Ranking five arrangements of two electrons on charges 1, 3/2 and 1 at R = 1.25 bohr

Two electrons (three for doublets and quartets) move in the continuum around fixed charges Z = 3/2, 1 and 1. In atomic units Ĥ is the sum of h = −∇²/2 − ΣZ/r for each electron and the Coulomb energies among the electrons and among the centres. With R = 1.25, the shapes are:
(a) X(1), X(2) and X(3) lie on a line in that order, with spacing R, with charges (1, 3/2, 1) (D∞h)
(b) X(1), X(2) and X(3) lie on a line in that order, with spacing R, with charges (3/2, 1, 1) (C∞v)
(c) X(1) and X(3) are each a distance R from X(2), at an angle of 90°, with charges (1, 3/2, 1) (C2v, in the yz plane)
(d) X(1) and X(3) are each a distance R from X(2), at an angle of 120°, with charges (1, 3/2, 1) (C2v, in the yz plane)
(e) X(1), X(2) and X(3) form an equilateral triangle of side R, with charges (3/2, 1, 1) (C2v, in the yz plane)
How are their lowest singlets, triplets, doublets and quartets ordered?

Bounds are rounded outwards (lower ones down, upper ones up). Widths come from the printed bounds.

Each shape's own Coulomb energy, and certified bounds on its lowest one-electron levels, are:

shape | centres' energy | lower bounds on the levels of h
(a) | 2·(3/2)/1.25 + 1/2.5 = 2.8 | 1σg −2.6997, 1σu −1.6772, 1πu −1.1643
(b) | 1/1.25 + (3/2)/1.25 + (3/2)/2.5 = 2.6 | 1σ −2.5057, 2σ −1.7741, 1π −1.1226
(c) | 2·(3/2)/1.25 + 1/1.768 ≈ 2.966 | 1a₁ −2.7880, 1b₂ −1.5888, 2a₁ −1.4726
(d) | 2·(3/2)/1.25 + 1/2.165 ≈ 2.862 | 1a₁ −2.7360, 1b₂ −1.6445, 2a₁ −1.3374
(e) | 1/1.25 + 2·(3/2)/1.25 = 3.2 | 1a₁ −2.8841, 2a₁ −1.6466, 1b₂ −1.4871

The electrons' repulsion is positive, so filling those levels gives a lower bound, called bare. Bazley's bound restores part of the repulsion, by the Cauchy–Schwarz inequality 1/r₁₂ ≥ (Q r₁₂ Q)⁻¹ on a set Q of orbital pairs. Correlated Gaussians give the upper bound. If that lies below Bazley's bound ρ on the next level of the same symmetry (or a later one, if several are treated together), their residual, weighted by the inverse kinetic energy, gives a third lower bound (Temple and Lehmann). The lowest singlet has no node and so is totally symmetric, while for other spins the lower bounds are taken over every symmetry and Gaussians are tried in the likeliest. The leading configurations' weights are uncertified. Energies below include the centres' own, unrounded. Each enclosure's width is divided by the difference between the table's highest and lowest upper bounds, and braces group overlapping enclosures.

singlet | lowest found | bare | Bazley | best enclosure | width
(a) | ¹Σg⁺ (1σg)² 94% | −2.600 | −1.724 | [−1.68667545, −1.68667358] | 0.0021%
(b) | ¹Σ⁺ (1σ)² 93% | −2.412 | −1.636 | [−1.6039224, −1.6039015] | 0.023%
(c) | ¹A₁ (1a₁)² 95% | −2.611 | −1.730 | [−1.69122965, −1.69122488] | 0.0053%
(d) | ¹A₁ (1a₁)² 95% | −2.611 | −1.734 | [−1.69319254, −1.69318820] | 0.0049%
(e) | ¹A₁ (1a₁)² 96% | −2.569 | −1.681 | [−1.64011623, −1.64011106] | 0.0058%

So (d) < (c) < (a) < (e) < (b), with (d) the lowest of these by at least 0.00195855. Of 10 comparisons with the upper bounds, the bare bounds settle 0, Bazley's 7 and the best 10. Without the centres' energy the order is (e) < (c) < (d) < (a) < (b).

triplet | lowest found | bare | Bazley | best enclosure | width
(a) | ³Σu⁺ 1σg 1σu 98% | −1.577 | −1.045 | [−1.03903857, −1.03903542] | 0.00072%
(b) | ³Σ⁺ 1σ 2σ 98% | −1.680 | −1.191 | [−1.1837838, −1.1837625] | 0.0049%
(c) | ³B₂ 1a₁ 1b₂ 98% | −1.412 | −0.865 | [−0.8565979, −0.8565817] | 0.0037%
(d) | ³B₂ 1a₁ 1b₂ 98% | −1.519 | −0.980 | [−0.9711257, −0.9711150] | 0.0025%
(e) | ³A₁ 1a₁ 2a₁ 97% | −1.331 | −0.758 | [−0.7483939, −0.7483437] | 0.012%

So (b) < (a) < (d) < (c) < (e), with (b) the lowest of these by at least 0.14472393. Of 10 comparisons with the upper bounds, the bare bounds settle 0, Bazley's 10 and the best 10. Without the centres' energy the order is (e) < (a) < (d) < (c) < (b).

doublet | lowest found | bare | Bazley | best enclosure | width
(a) | ²Σu⁺ | −4.277 | −2.305 | [−2.2726, −2.2545] | 15%
(b) | ²Σ⁺ | −4.186 | −2.342 | [−2.29132, −2.28210] | 7.6%
(c) | ²B₂ | −4.200 | −2.215 | [−2.1732, −2.1605] | 10%
(d) | ²B₂ | −4.255 | −2.278 | [−2.22730, −2.22019] | 5.8%

No doublet was sought for (e). For the others (b) < (a) < (d) < (c), with (b) the lowest of these by at least 0.00950. Of 6 comparisons with the upper bounds, the bare bounds settle 0, Bazley's 4 and the best 6. Without the centres' energy the order is (c) < (d) < (a) < (b).

quartet | lowest found | bare | Bazley | best enclosure | width
(a) | ⁴Σu⁺ | −2.742 | −1.395 | [−1.395, −1.3854] | 7.2%
(b) | ⁴Π | −2.803 | −1.502 | [−1.502, −1.487] | 11%
(c) | ⁴B₂ | −2.884 | −1.372 | [−1.3673, −1.3543] | 9.8%
(d) | ⁴B₂ | −2.857 | −1.409 | [−1.409, −1.3918] | 13%

No quartet was sought for (e). For the others (b) < {(d), (a)} < (c), with (b) the lowest of these by at least 0.078. Of 6 comparisons with the upper bounds, the bare bounds settle 0, Bazley's 5 and the best 5. Without the centres' energy the order is (c) < (d) < (a) < (b).